Weighted clusters for the spin-1/2 Heisenberg model on the columnar dimer square lattice, J = (0.5, 1, 0.2)

Spins 1/2 sit on the infinite columnar dimer square lattice. Its 2D cell has two sites (A1, A2), and A2(−1,0) is A2 shifted by (−1,0) cells. Each cell's four bonds form three symmetry classes:
class 1, J₁ = 0.5: A1–A2 (making dimers)
class 2, J₂ = 1: A1–A2(−1,0) (making dimers)
class 3, J₃ = 0.2: A1–A1(0,1), A2–A2(0,1) (making chains)
H = Σ J Sᵢ·Sⱼ counts each bond once, with ħ = 1. Bound the ground-state energy per site, e.

Bounds are rounded outwards (lower ones down, upper ones up). Unless stated otherwise, gaps and percentages come from the printed numbers.

Let c₁, c₂, c₃ be the means of ⟨S·S⟩ over each class. Then e = 0.25 c₁ + 0.5 c₂ + 0.2 c₃. Adding angular momenta shows c₂ ≥ −3/4 on a bond, c₁ + c₂ ≥ −1 on a two-arm star (A1, A2, A2(−1,0)) and c₂ + c₃ ≥ −1 on a two-arm star (A1, A1(0,1), A2(−1,0)). Multiplying by 0.05, 0.25 and 0.2 and summing gives e ≥ −0.4875.

Any state bounds e from above. These repeat a unit along the given cell vectors, perhaps with commuting or disjoint gates on top, so that interval arithmetic can evaluate them on the infinite lattice.
optimized unit | repeated by | e ≤
four unentangled spins | (1,0) (0,2) | −0.2375 + 10⁻⁶
four spins with 8 commuting gates exp(−iθSᶻSᶻ), one a bond, in local axes | (1,0) (0,2) | −0.3754
two 12-site clusters | (2,−4) (1,4) | −0.3882
one 16-site cluster joined by four 4-site gates | (2,0) (0,4) | −0.3914

For Anderson's cluster bound, spread one cell's total couplings, 0.5 for c₁, 1 for c₂ and 0.4 for c₃, over the matching terms in a cluster, to make an operator W. Averaged over its symmetry copies, ⟨W⟩ = 2e in the ground state, so e ≥ λ/2 for its lowest eigenvalue λ. The weights can be tuned, and other terms added with weights that cancel over equivalent places, since neither changes that average. These are six of 50 clusters tried with tuned weights, each the best trade-off of bound and simplicity in its size range, except V, picked as a weaker contrast:
I, A1 with its four neighbours and two further sites: A1, A2(−1,0), A2, A1(−1,0), A1(1,0), A1(0,1), A1(0,−1)
II, A1 with its four neighbours and four further sites: A1, A2(−1,0), A2, A1(−1,0), A1(1,0), A1(0,1), A1(0,−1), A2(−1,1), A2(−1,−1)
III, A1 with its four neighbours and six further sites: A1, A2(−1,0), A2, A1(−1,0), A1(1,0), A1(0,1), A1(0,−1), A2(−1,1), A2(−1,−1), A2(0,1), A2(0,−1)
IV, A1 with its four neighbours and seven further sites: A1, A2(−1,0), A2, A1(−1,0), A1(1,0), A1(0,1), A1(0,−1), A2(−1,1), A2(−1,−1), A2(0,1), A2(0,−1), A2(−2,0)
V, a class-1 bond with its six neighbours and four further sites: A1, A2, A1(1,0), A2(−1,0), A1(0,1), A1(0,−1), A2(0,1), A2(0,−1), A1(1,1), A1(1,−1), A2(−1,1), A2(−1,−1)
VI, a class-1 bond with its six neighbours and eight further sites: A1, A2, A1(1,0), A2(−1,0), A1(−1,0), A2(1,0), A1(2,0), A2(−2,0), A1(0,1), A1(0,−1), A2(0,1), A2(0,−1), A1(1,1), A1(1,−1), A2(−1,1), A2(−1,−1)

The table has certified lower bounds on e, with the number of free weights in brackets. The gap is from a row's best bound to the best trial state's energy, relative to that energy's magnitude, 0.3914.
cluster | sites | bonds by class | equal weights | tuned weights | added pair terms | added four-site terms | gap | seconds
I | 7 | 2+2+2 | −0.4509 | −0.4175 (2) | −0.4111 (5) | none free | 5.0% | 0.1
II | 9 | 2+4+4 | −0.4429 | −0.4092 (4) | −0.4076 (11) | −0.4076 (59) | 4.1% | 0.3
III | 11 | 4+4+6 | −0.4173 | −0.4069 (6) | −0.4037 (18) | −0.4033 (144) | 3.0% | 41
IV | 12 | 4+5+6 | −0.4201 | −0.4052 (7) | −0.4032 (24) | not run | 3.0% | 0.7
V | 12 | 3+6+8 | −0.4192 | −0.4145 (3) | −0.4138 (8) | −0.4138 (64) | 5.7% | 1
VI | 16 | 5+8+8 | −0.4172 | −0.4026 (5) | −0.4012 (19) | not run | 2.5% | 21
On VI, tuned weights close 57% of the gap from −0.4172 and added pair terms 5.4%. The 11 sites of III beat the 12 of V by 0.0105.

Number the sites of IV from 1 to 12. Each row's terms share its weight evenly.
for | terms | equal weight | mean in a ground state of that W | tuned weight
c₁ | 1–3 | 0.125 | −0.184 | 0.26
c₁ | 2–4 | 0.125 | −0.150 | 0.21
c₁ | 6–10, 7–11 | 0.25 | −0.327 | 0.03
c₂ | 1–2 | 0.2 | −0.622 | 0.71
c₂ | 3–5 | 0.2 | −0.652 | 0.15
c₂ | 4–12 | 0.2 | −0.723 | 0.05
c₂ | 6–8, 7–9 | 0.4 | −0.616 | 0.09
c₃ | 1–6, 1–7 | 2/15 | −0.159 | 0.17
c₃ | 2–8, 2–9 | 2/15 | −0.184 | 0.18
c₃ | 3–10, 3–11 | 2/15 | −0.188 | 0.05
Equal weights let c₂ be −0.723 on 4–12 but −0.616 on the equivalent 6–8. Tuning gives these two terms the weights 0.050 and 0.045, and both means become −0.662 in a mixture of the tuned W's lowest states. For total Sᶻ = 0, 1, 2, 3, 4, W's lowest levels are −0.8104, −0.8104, −0.7752, −0.7198, −0.6495, and no other sector goes below the least of them. With these rounded weights, interval Cholesky factorization proves W ≥ −0.8104, so e ≥ −0.4052.

That optimum still tells apart operators that the lattice makes equivalent. Added terms equalize the sets (a), (b) and (c) in turn, each the best of up to four tried, using ten of the 17 further free weights.
set | added terms | mean just before its turn | weight
(a) | S·S on 2–10, 2–11 | −0.068 | 0.076
(a) | S·S on 3–8, 3–9 | −0.108 | −0.012
(a) | S·S on 4–6, 4–7 | −0.137 | −0.018
(a) | S·S on 5–6, 5–7 | −0.119 | −0.024
(a) | S·S on 8–12, 9–12 | −0.150 | −0.022
(b) | S·S on 1–4 | 0.136 | 0.061
(b) | S·S on 1–5 | 0.133 | −0.109
(b) | S·S on 2–3 | 0.135 | 0.022
(b) | S·S on 2–12 | 0.136 | −0.022
(b) | S·S on 8–10, 9–11 | 0.153 | 0.048
(c) | S·S on 6–7 | 0.127 | −0.021
(c) | S·S on 8–9 | 0.136 | 0.016
(c) | S·S on 10–11 | 0.240 | 0.005
The ten earlier weights are now 0.191, 0.262, 0.047, 0.812, 0.082, 0.035, 0.071, 0.154, 0.221, 0.025. With this rounding, W ≥ −0.8066, so e ≥ −0.4033, a gain of 0.0019. With unrounded weights, the three steps bring 67%, 25% and 8% of the gain. The table's −0.4032 comes from a separate certificate, with all 24 free weights tuned to seven decimals.

The best lower bound is the table's entry for VI with added pair terms, whose certificate isn't printed. So −0.4012 ≤ e ≤ −0.3914, which is 0.1539 to 0.1637 below the unentangled state's −0.2375. Quantum Monte Carlo on 960 sites at temperature 1/40 gives an uncertified −0.3975 ± 0.0001, 38% of the way from the lower bound to the upper.
uncertified mean | optimum of cluster VI | best trial state | difference × coefficient in e
c₁ | −0.1582 | −0.0903 | 0.0170
c₂ | −0.6739 | −0.7076 | −0.0169
c₃ | −0.1233 | −0.0753 | 0.0096
The last column adds up to 0.0097, which differs from cluster VI's gap of 0.0098 owing to rounding.

Retuning cluster IV, without added terms, at other values of J₁ gives these bounds, beside its uncertified means:
J₁ | e ≥ | c₁ | c₂ | c₃
−0.1 | −0.3849 | 0.03 | −0.73 | −0.10
0.1 | −0.3849 | −0.03 | −0.73 | −0.10
0.3 | −0.3912 | −0.10 | −0.71 | −0.11
0.7 | −0.4293 | −0.30 | −0.59 | −0.16
0.9 | −0.4649 | −0.41 | −0.49 | −0.17
1.3 | −0.5655 | −0.58 | −0.32 | −0.14
Used as a trial state at another J₁, the original ground state has energy e + (0.5 c₁)(J₁ − 0.5), which can't be below that row's bound. Since e ≤ −0.3914, J₁ = 0.9 gives c₁ ≥ (−0.4649 + 0.3914)/0.2 ≥ −0.368 and J₁ = 0.1 gives c₁ ≤ (−0.3849 + 0.3914)/(−0.2) ≤ −0.032.